Combining N-representability conditions on a budget: 6 electrons in 7 orbitals of the pentadienyl cation with its C3–C4 bond stretched to 2.10 Å

The pentadienyl cation (C₅H₇⁺, SMILES C=C[CH+]C=C, with its heavy atoms numbered from the left), with its C3–C4 bond stretched from 1.40 to 2.10 Å. Bond lengths in Å: C1–C2, C4–C5 1.36; C2–C3 1.40. We keep 6 electrons in 7 localized RHF/6-31G orbitals, and freeze the other 30. Filled in the mean field: 1 = σ(C3–C4), 2 = π(C1–C2–C3), 3 = π(C4–C5). Empty: 4 = π*(C1–C2), 5 = π*(C4–C5), 6 = π*(C2–C3), 7 = σ*(C3–C4).

H = Σ h_pq E_pq + ½ Σ (pq|rs)(E_pq E_rs − δ_qr E_ps), where E_pq = a_p†a_q + b_p†b_q, and a and b annihilate up and down electrons. Our bounds are for this finite model, defined by these rounded integrals, with h_pq = h_qp, (pq|rs) = (qp|rs) = (rs|pq) and all others zero. Repulsion integrals under 8 were replaced by their mean field. All energies are in millihartree.
h11 = −2397, h22 = −1848, h33 = −1898, h44 = −1361, h55 = −1593, h66 = −1902, h77 = −1998, h17 = −5, h23 = −40, h24 = 167, h25 = 9, h26 = 162, h34 = −12, h35 = −197, h36 = 28, h45 = 6, h46 = −68, h56 = 1
(11|11) = 551, (11|22) = 258, (11|33) = 306, (11|44) = 195, (11|55) = 297, (11|66) = 426, (11|77) = 504, (22|22) = 414, (22|33) = 147, (22|44) = 409, (22|55) = 141, (22|66) = 360, (22|77) = 228, (33|33) = 444, (33|44) = 123, (33|55) = 456, (33|66) = 202, (33|77) = 381, (44|44) = 516, (44|55) = 118, (44|66) = 283, (44|77) = 177, (55|55) = 500, (55|66) = 192, (55|77) = 378, (66|66) = 533, (66|77) = 363, (77|77) = 562
(13|13) = 11, (15|15) = 9, (16|16) = 36, (17|17) = 146, (24|24) = 108, (26|26) = 80, (35|35) = 140, (36|36) = 8, (37|37) = 14, (46|46) = 23, (57|57) = 16, (67|67) = 18
(11|17) = 54, (11|23) = 12, (11|24) = −46, (11|26) = −84, (11|35) = 73, (11|36) = −14, (11|56) = 8, (22|17) = 56, (22|24) = −38, (22|25) = −9, (22|26) = 46, (22|35) = 21, (22|36) = −20, (22|46) = −29, (33|17) = −86, (33|24) = −19, (33|26) = −27, (33|34) = 12, (33|35) = 18, (33|36) = 30, (33|56) = 9, (44|17) = 36, (44|24) = 53, (44|25) = −9, (44|26) = 78, (44|34) = −12, (44|35) = 15, (44|36) = −15, (55|17) = −89, (55|24) = −18, (55|25) = 8, (55|26) = −25, (55|34) = 13, (55|35) = −18, (55|36) = 33, (66|17) = 122, (66|23) = 13, (66|24) = −67, (66|26) = −80, (66|35) = 33, (66|36) = −33, (66|46) = −10, (77|17) = −42, (77|23) = 8, (77|24) = −38, (77|26) = −67, (77|35) = 103, (77|56) = 16
(12|16) = −14, (12|67) = −10, (13|15) = 9, (13|16) = −8, (13|37) = −10, (13|57) = −11, (15|37) = −10, (15|57) = −11, (16|27) = −9, (16|67) = 24, (17|24) = −13, (17|26) = −33, (17|35) = −37, (17|36) = −24, (24|46) = 42, (26|46) = −22, (35|56) = 17, (37|57) = 14

What is the best lower bound on the energy E of the lowest singlet that we can find, if the conditions that we add to P, Q and G may cost 3000 in all? The variational 2-RDM (two-electron reduced density matrix) lower bound, or bootstrap, is a semidefinite program. Its unknowns are the one- and two-body moments (expectation values), and it minimizes ⟨H⟩ under conditions that the true state meets. The moments that it finds, the minimizer, need not be those of any state. They can be taken real, and averaged over spin rotations and the changes of orbitals' signs that leave H unchanged. We start with the sum rules ⟨N⟩ = 6, ⟨E_pq N⟩ = 6⟨E_pq⟩ and ⟨S²⟩ = 0, and with ⟨O†O⟩ ≥ 0 for every O that removes two electrons (the P condition), adds two (Q) or moves one (G).

For orbital 1, say, α1 = a1†a1, β1 = b1†b1, α1′ = 1 − α1, n1 = E11, m1 = 2 − n1, S1 is its spin, and z1, s1 and d1 project on zero, single and double occupation. A configuration lists the number of electrons in each orbital. The upper bound comes from a truncated configuration-interaction (CI) trial state, here multireference CISD (up to two electrons moved from 2220000, 2200200 or 2022000), at −8141.378. Its main configurations, with their weights rounded down, are 2220000 88.9%, 2200200 4.1%, 2022000 1.9%, 0220002 1.7%, 2020020 0.83%, 1120011 0.35%. We build several such states with the help of full CI, which is affordable here, and pick one with a small error. Full CI also guides the search, by showing how much is left to gain. Numbers are computed in floating point unless they are called proved. Proved bounds are rounded outwards. Unproved energies and gains can be off by 1 in their last digit, as we round them so that they add up. Working uses the printed numbers, an expectation value given without working uses the unrounded moments, and a 0 may be a small number rounded.

P, Q and G give −8155.757, which leaves a gap of 14.379. We show a few of the moments, rounded, in units of 10⁻³. We mostly pick ones that differ a lot from the trial state's, or that a test below depends on.
moment | meaning | trial state | minimizer
n6 | electrons in π*(C2–C3) | 32 | 73
z1 | σ(C3–C4) empty | 20 | 34
m2m3 | holes in π(C1–C2–C3) times holes in π(C4–C5) | 7 | 79
m2n4 | holes in π(C1–C2–C3) times electrons in π*(C1–C2) | 91 | 110
m2n6 | holes in π(C1–C2–C3) times electrons in π*(C2–C3) | 44 | 99
S1·S3 | spin correlation of σ(C3–C4) and π(C4–C5) | −2 | −11
E62² | a pair from π(C1–C2–C3) to π*(C2–C3) | −181 | −255
Against the trial state, the minimizer changes the terms of H that move no electrons by +27.89. Among the others, it saves most on moving a pair from π(C1–C2–C3) to π*(C2–C3) (−5.95), then a pair from σ(C3–C4) to σ*(C3–C4) (−5.23), then an electron from σ(C3–C4) to σ*(C3–C4) (−4.76).
With K = n4 + n5 + n6 + n7 electrons excited, ⟨K(K − 1)⟩/⟨K⟩ would be 1 for double excitations alone. It is 1.09 in the trial state and 2.12 in the minimizer, whose excitations come in larger bunches.

Erdahl's T1 condition is ⟨O†O + OO†⟩ ≥ 0 for any sum O of products of three annihilators. The three-body terms cancel. T2 is like T1, but for products of a creator followed by two annihilators. The negative eigenvalues of the whole T1 matrix, over spin orbitals, add up to −379 in those units, with most weight on products of the orbitals 246 (13%), 126 (9%), 167 (8%) and 137 (6%). Those of T2 add up to −2160, led by 1†17 (3%), 7†17 (3%), 7†26 (2%) and 7†16 (2%).

To find the numbered tests, we scan thousands of simple inequalities at the minimizer, and pick a few that it breaks, favouring short ones with a large estimated gain.

(1) X = n4 + n6 − m2, the electrons in π(C1–C2–C3), π*(C1–C2) and π*(C2–C3) less 2, takes integer values, so X² ≥ X.
⟨X⟩ = ⟨n4 + n6 − m2⟩ = 64 + 73 − 90 = 47
⟨X²⟩ = ⟨m2 + n4 + n6 + 2 z2 + 2 d4 + 2 d6 − 2 m2n4 − 2 m2n6 + 2 n4n6⟩ = 90 + 64 + 73 + 2(42) + 2(25) + 2(25) − 2(110) − 2(99) + 2(18) = 29
⟨½X(X − 1)⟩ = ½(29) − ½(47) = −9, which is impossible. The trial state gives 1.8. Mixing in 9/10.8 ≈ 83% of the trial state would repair it, so alone it can close at most that much of the gap.

(2) An odd number of electrons in π(C1–C2–C3), π*(C1–C2) and π*(C2–C3) leaves a net spin. With Y = m2 − n4 − n6 + 1 and T = S2 + S4 + S6, Y + 2Tz is odd, so its square is at least 1, and averaging over rotations gives 3Y² + 4T² ≥ 3.
⟨Y²⟩ = ⟨1 + 3 m2 − n4 − n6 + 2 z2 + 2 d4 + 2 d6 − 2 m2n4 − 2 m2n6 + 2 n4n6⟩ = 1000 + 3(90) − 64 − 73 + 2(42) + 2(25) + 2(25) − 2(110) − 2(99) + 2(18) = 935
⟨T²⟩ = ⟨¾ s2 + ¾ s4 + ¾ s6 + 2 S2·S4 + 2 S2·S6 + 2 S4·S6⟩ = ¾(6) + ¾(13) + ¾(23) + 2(−1) + 2(−5) + 2(0) = 19.5
⟨3Y² + 4T² − 3⟩ = 3(935) + 4(19.5) − 3000 = −117, which is impossible. The trial state gives 13.2.

(3) W = 3 S1·S7 + 2 S1·S3 vanishes unless σ(C3–C4) has an unpaired electron. If only orbital 7 has one too, W ≥ −9/4, and if only 3 has, W ≥ −3/2. If both have, W is 5/4 in the quartet and −5/4 ± ½√7 in the doublets. So, rounding down, W ≥ −(21/8) s1.
⟨(21/8) s1 + 3 S1·S7 + 2 S1·S3⟩ = (21/8)(16) + 3(−12) + 2(−11) = −16, which is impossible. The trial state gives 9.6.

(4) An odd number of electrons in π(C1–C2–C3), π*(C1–C2) and π*(C2–C3) leaves a net spin. With Y = m2 − n4 − n6 + 1 and T = S2 − S4 + S6, Y + 2Tz is odd, so 3Y² + 4T² ≥ 3.
⟨Y²⟩ = ⟨1 + 3 m2 − n4 − n6 + 2 z2 + 2 d4 + 2 d6 − 2 m2n4 − 2 m2n6 + 2 n4n6⟩ = 1000 + 3(90) − 64 − 73 + 2(42) + 2(25) + 2(25) − 2(110) − 2(99) + 2(18) = 935
⟨T²⟩ = ⟨¾ s2 + ¾ s4 + ¾ s6 − 2 S2·S4 + 2 S2·S6 − 2 S4·S6⟩ = ¾(6) + ¾(13) + ¾(23) − 2(−1) + 2(−5) − 2(0) = 23.5
⟨3Y² + 4T² − 3⟩ = 3(935) + 4(23.5) − 3000 = −101, which is impossible. The trial state gives 59. So alone it can close at most 101/160 ≈ 63% of the gap.

Three sets in braces give the orbitals for each of O's three factors. Doublet or quartet limits O to that spin. We can ask that a few orbitals have a positive reduced density matrix, with only the electron numbers and spins that the other orbitals can complete. Its higher moments are new unknowns, shared with any other condition on those orbitals.
A condition's cost is its number of Lagrange multipliers: one for an equation or inequality, and r(r + 1)/2 for each spin block with r rows, which makes 3724 for P, Q and G. Its least eigenvalue is that of its matrix at the current minimizer, in the moments' units, with a row for each distinct product of operators. Its gain is the rise in the bound when we add it and solve again. A density matrix has a row for each allowed state. Higher moments are chosen to make the least eigenvalue as large as possible, even where kept conditions share them.
These are the candidates, each tried on its own. Some come from the tests. The others are of types drawn at random, with any orbitals picked from many choices for a large estimated gain, at this minimizer or at the one with another candidate added.
condition | cost | least eigenvalue | gain
(a) (4) alone | 1 | – | 0.301
(b) (1) alone | 1 | – | 0.448
(c) density matrices of {1,4,7}, {2,3,5}, {2,4,6} and {3,5,6} | 420 | −0.53 | 3.398
(d) T2 on {2,3,4,6}†{2,6}{4,5} | 664 | −2.8 | 0.234
(e) quartet T2 on {1,5,6,7}†{1,3,5,7}{3,5,6,7} | 820 | −8.6 | 2.088
(f) T2 on {1,2,3,5,6}†{1,7}{1,6,7} | 940 | −8.9 | 1.283
(g) density matrices of {1,2,6,7} and {1,3,5,7} | 1804 | −0.33 | 6.068
(h) T2 on {1,2,3,5,6}†{1,7}{1,3,6} | 1865 | −12 | 1.837

Do the gains add? We try some pairs.
conditions | cost | sum of their gains | gain together
(a) and (c) | 421 | 3.699 | 3.398
(a) and (d) | 665 | 0.535 | 0.491
(a) and (f) | 941 | 1.584 | 1.594
(a) and (g) | 1805 | 6.369 | 6.068
(b) and (e) | 821 | 2.536 | 2.459
(b) and (h) | 1866 | 2.285 | 2.699
(c) and (g) | 2224 | 9.466 | 9.083
(c) and (h) | 2285 | 5.235 | 5.563
(e) and (f) | 1760 | 3.371 | 2.797
(e) and (h) | 2685 | 3.925 | 2.948
(f) and (g) | 2744 | 7.351 | 6.131
(f) and (h) | 2805 | 3.120 | 1.887
Of these pairs, (f) and (h) overlap most, by 1.233. (b) and (h) help each other most, by 0.414.

These are all the combinations that fit the budget and leave no room for another candidate.
conditions | cost | sum of their gains | gain together
(a), (b), (c), (d), (e) and (f) | 2846 | 7.752 | 6.100
(a), (b), (c), (d) and (g) | 2890 | 10.449 | 9.083
(a), (b), (c), (d) and (h) | 2951 | 6.218 | 5.563
(a), (b), (e) and (g) | 2626 | 8.905 | 6.443
(a), (b), (e) and (h) | 2687 | 4.674 | 3.520
(a), (b), (f) and (g) | 2746 | 8.100 | 6.131
(a), (b), (f) and (h) | 2807 | 3.869 | 2.757
We keep (a), (b), (c), (d) and (g). Adding up the separate gains would have made the same choice.

The gap is now 5.296. What is still wrong with the minimizer? The unit is now 10⁻⁴.
moment | meaning | trial state | minimizer
n6 | electrons in π*(C2–C3) | 324 | 502
m3n5 | holes in π(C4–C5) times electrons in π*(C4–C5) | 1814 | 1875
S3·S4 | spin correlation of π(C4–C5) and π*(C1–C2) | −2 | −52
E71 | an electron from σ(C3–C4) to σ*(C3–C4) | −459 | −571
E43m3 | an electron from π(C4–C5) to π*(C1–C2), times holes in π(C4–C5) | −2 | 86
Against the trial state, the minimizer changes the terms of H that move no electrons by +16.44. Among the others, it saves most on moving an electron from σ(C3–C4) to σ*(C3–C4) (−3.71), then a pair from π(C1–C2–C3) to π*(C2–C3) (−2.46), then a pair from σ(C3–C4) to σ*(C3–C4) (−2.29).
⟨K(K − 1)⟩/⟨K⟩ is 1.36, against 1.09 in the trial state.

The negative eigenvalues of T1 add up to −996, led by 246 (11%), 167 (9%), 137 (9%) and 126 (7%). Those of T2 add up to −5371, led by 7†17 (3%), 6†35 (3%), 4†35 (3%) and 6†17 (2%).

(5) This tests the amplitude for moving an electron from π(C4–C5) to π*(C1–C2) with the T1 operators u = a3b3a5, v = a3b4a5 and w = b3a4a5, writing (u,v) for ⟨u†v + vu†⟩.
(u,u) = ⟨α3β3α5 + α3′β3′α5′⟩ = ⟨½ n5 + z3 − ½ m3n5⟩ = ½(980) + 468 − ½(1875) = 20.5
(v,v) = ⟨α3β4α5 + α3′β4′α5′⟩ = ⟨½ m3 − ¼ m3n4 − ¼ m3n5 + ¼ n4n5 − ⅓ S3·S4 + ⅓ S3·S5 − ⅓ S4·S5⟩ = ½(1145) − ¼(234) − ¼(1875) + ¼(134) − ⅓(−52) + ⅓(−18) − ⅓(−4) ≈ 91
(w,w) = ⟨β3α4α5 + β3′α4′α5′⟩ = ⟨½ m3 − ¼ m3n4 − ¼ m3n5 + ¼ n4n5 − ⅓ S3·S4 − ⅓ S3·S5 + ⅓ S4·S5⟩ = ½(1145) − ¼(234) − ¼(1875) + ¼(134) − ⅓(−52) − ⅓(−18) + ⅓(−4) ≈ 101
(u,v) = ⟨−b4†b3α3′ + b4†b3α5⟩ = ⟨−½ E43m3 + ⅓ E43n5 + ⅙ E53E45⟩ = −½(86) + ⅓(−77) + ⅙(21) ≈ −65
(u,w) = ⟨a4†a3β3′ − a4†a3α5⟩ = ⟨½ E43m3 − ⅙ E43n5 + ⅙ E53E45⟩ = ½(86) − ⅙(−77) + ⅙(21) ≈ 59
(v,w) = ⟨−a3†b4†b3a4⟩ = ⟨⅔ S3·S4⟩ = ⅔(−52) ≈ −35
For O = 3u + v − w, (O,O) = 9(20.5) + 91 + 101 + 6(−65) − 6(59) − 2(−35) = −297.5, which is impossible. The trial state gives 125.

T2′ extends T2 by letting each of its two squares add its own single annihilators, on any of the same orbitals, to O.
Leaving out each addition in turn would lose 0.000, 0.000, 2.524, 0.000 and 5.685. So T2 on {2,3,4,6}†{2,6}{4,5}, for one, could now be dropped. For comparison, P, Q and G would leave 5.991 with all of T1 at a cost of 6958, or 2.336 with all of T2′ at a cost of 74781.

For the conditions that we kept, the Lagrange multipliers write H as a constant plus terms with nonnegative expectation values (a sum-of-squares certificate, too long to print). Rounding them and the trial state, checking in exact arithmetic and rounding the result outwards proves −8146.675 ≤ E ≤ −8141.378.
Evaluating the certificate in the trial state shows where the remaining gap is, rounded so as to add up: 0.407 in P, 0.235 in Q, 2.528 in G, 0.889 in the density matrices of {1,4,7}, {2,3,5}, {2,4,6} and {3,5,6} and 1.237 in the density matrices of {1,2,6,7} and {1,3,5,7}. The other conditions have under 0.001 each. Full CI gives −8143.116, so 1.738 of the gap is the trial state's own error.